Six strictly correlated electrons in a Gaussian dot with a dome-shaped core

In the continuous plane, six electrons have a density ρ that is the sum of a part ∝ (1 − r²/4)² for r < 2, holding 2, and a part ∝ exp(−r²/9), holding 4. Pairs at distance d repel with w = 1/d. V is the least mean repulsion of any plan, a joint distribution of the 6 positions with density ρ.

Bounds on V and on integrals are rounded outwards (lower ones down, upper ones up), and percentages come from the printed numbers. The tangent's constant term is rounded down.

For a closed-form bound, project each position stereographically to a unit vector X in three dimensions, with r = 1.5 on the equator. Then 1/d = cc′/|X − X′| for c² = 3/(2.25 + r²). By its tangent in |X − X′|² near 1.55², 1/|X − X′| is at least 0.6991 + 0.2685 X·X′. The pair sums are squares of Σc and ΣcX less self-terms, and a mean square is at least the squared mean. With ∫ρc ≥ 4.479, ∫ρc² ≤ 3.731 and |∫ρcX| ≥ 0.54, this gives V ≥ ½[0.6991(4.479² − 3.731) + 0.2685(0.54² − 3.731)] ≥ 5.24.

Upper bounds. The mean number N(r) within r is 1, 2, … at r = 0.762, 1.17, 1.66, 2.50, 3.53. Cut ρ into 2400 thin annuli of equal weight, deal them into 400 equally likely configurations, optimize each one's angles and rotate it at random. Placing electrons at N(r) = t, 1 + t, 2 + t, … for 0 < t < 1 gives V ≤ 5.47511, the zigzag t, 2 − t, 2 + t, 4 − t, 4 + t, … gives 5.41043, and annealing the deal gives 5.39767 (5 s).

Lower bounds. Suppose w ≥ g = u(r) + u(r′) + Σ_{l≤L} K_l(r, r′) cos lθ at all radii and mutual angles θ, where each kernel K_l is positive semidefinite. Summed over all pairs and self-pairs, its term is a sum of squared multipole moments, which average at least those of ρ (zero for l > 0). So V ≥ 5∫ρu + ½∬ρρK₀ − ½Σ∫ρK_l(r, r). A semidefinite program finds g in 18 radial splines, and interval arithmetic checks it everywhere, lowering it slightly where needed. Gaps to the best plan are relative to its repulsion:
L | unknowns | V ≥ | gap | time | g at r = r′ = 1.7
0 | 171 | 4.46909 | 17% | 5 s | 0.293
1 | 342 | 5.27740 | 2.2% | 6 s | 0.405 + 0.137 cos θ
2 | 513 | 5.39516 | 0.047% | 8 s | 0.457 + 0.206 cos θ + 0.043 cos 2θ
3 | 684 | 5.39554 | 0.039% | 10 s | 0.464 + 0.215 cos θ + 0.049 cos 2θ + 0.004 cos 3θ
4 | 855 | 5.39555 | 0.039% | 12 s | 0.464 + 0.216 cos θ + 0.050 cos 2θ + 0.004 cos 3θ
Terms of g under 0.0005 in size are left out.

So 5.39555 ≤ V ≤ 5.39767. What follows is uncertified.

The bound's derivative approximates the Kantorovich potential v = δV/δρ; a trap −v would balance the repulsion. The last three columns are averages over the best plan, for an electron at r and for the count within r:
r | N(r) | ρ | v − v(5.2) | r² × outward force | distance to nearest neighbour | count's variance
0.32 | 0.19 | 0.59 | 2.21 | 0.04 | 1.5 | 0.16
0.57 | 0.59 | 0.54 | 2.08 | 0.20 | 1.4 | 0.24
0.82 | 1.14 | 0.46 | 1.91 | 0.49 | 1.4 | 0.15
1 | 1.58 | 0.40 | 1.77 | 0.76 | 1.5 | 0.35
1.3 | 2.30 | 0.28 | 1.54 | 1.28 | 1.5 | 0.49
1.5 | 2.72 | 0.20 | 1.39 | 1.66 | 1.6 | 0.24
1.9 | 3.32 | 0.099 | 1.12 | 2.30 | 1.8 | 0.27
2.3 | 3.78 | 0.079 | 0.886 | 2.79 | 2.1 | 0.53
2.8 | 4.33 | 0.059 | 0.649 | 3.30 | 2.5 | 0.40
3.4 | 4.89 | 0.039 | 0.426 | 3.77 | 2.9 | 0.17
4.1 | 5.38 | 0.022 | 0.227 | 4.18 | 3.4 | 0.24
5.2 | 5.80 | 0.0070 | 0 | 4.60 | 4.4 | 0.16

How closely the rounded series for g follow w at r = r′ = 1.7:
θ | w | L = 1 | L = 2 | L = 4
15° | 2.253 | 0.537 | 0.693 | 0.719
30° | 1.136 | 0.524 | 0.657 | 0.676
45° | 0.769 | 0.502 | 0.603 | 0.614
60° | 0.588 | 0.474 | 0.539 | 0.543
75° | 0.483 | 0.440 | 0.473 | 0.474
90° | 0.416 | 0.405 | 0.414 | 0.414
105° | 0.371 | 0.370 | 0.366 | 0.368
120° | 0.340 | 0.337 | 0.333 | 0.335
150° | 0.304 | 0.286 | 0.300 | 0.302
180° | 0.294 | 0.268 | 0.294 | 0.294

Each program's dual is a relaxed pair distribution. In any plan 6 + 2⟨Σ_{i<j} cos lθ⟩ is a mean square, but these distributions need to keep it nonnegative only for l ≤ L:
l | L = 1 | L = 2 | L = 4 | plan
1 | 0.4 | 0.03 | 0.02 | 0.003
2 | −17 | 2.6 | 2.5 | 2.5
3 | 18 | −1.6 | 0.1 | 0.02
4 | 17 | 20 | 17 | 13
5 | −5 | −1.9 | −0.02 | 0.1
6 | 5 | 14 | 9 | 11

Some of the plan's configurations, as radii and angles from the outermost, with their repulsion before rounding:
5.8 at 0°, 2.1 at 136°, 2.1 at 226°, 1.4 at 49°, 1.4 at 313°, 0.23 at 179°: repulsion 5.40
4.8 at 0°, 2.6 at 142°, 2.2 at 236°, 1.3 at 59°, 1.1 at 319°, 0.40 at 179°: repulsion 5.40
4.2 at 0°, 2.7 at 132°, 2.6 at 232°, 1.1 at 54°, 1.1 at 310°, 0.52 at 180°: repulsion 5.39
3.9 at 0°, 2.9 at 133°, 2.7 at 237°, 1.1 at 59°, 0.97 at 311°, 0.63 at 180°: repulsion 5.38
3.7 at 0°, 3.7 at 161°, 2.0 at 260°, 1.4 at 80°, 0.72 at 341°, 0.70 at 180°: repulsion 5.41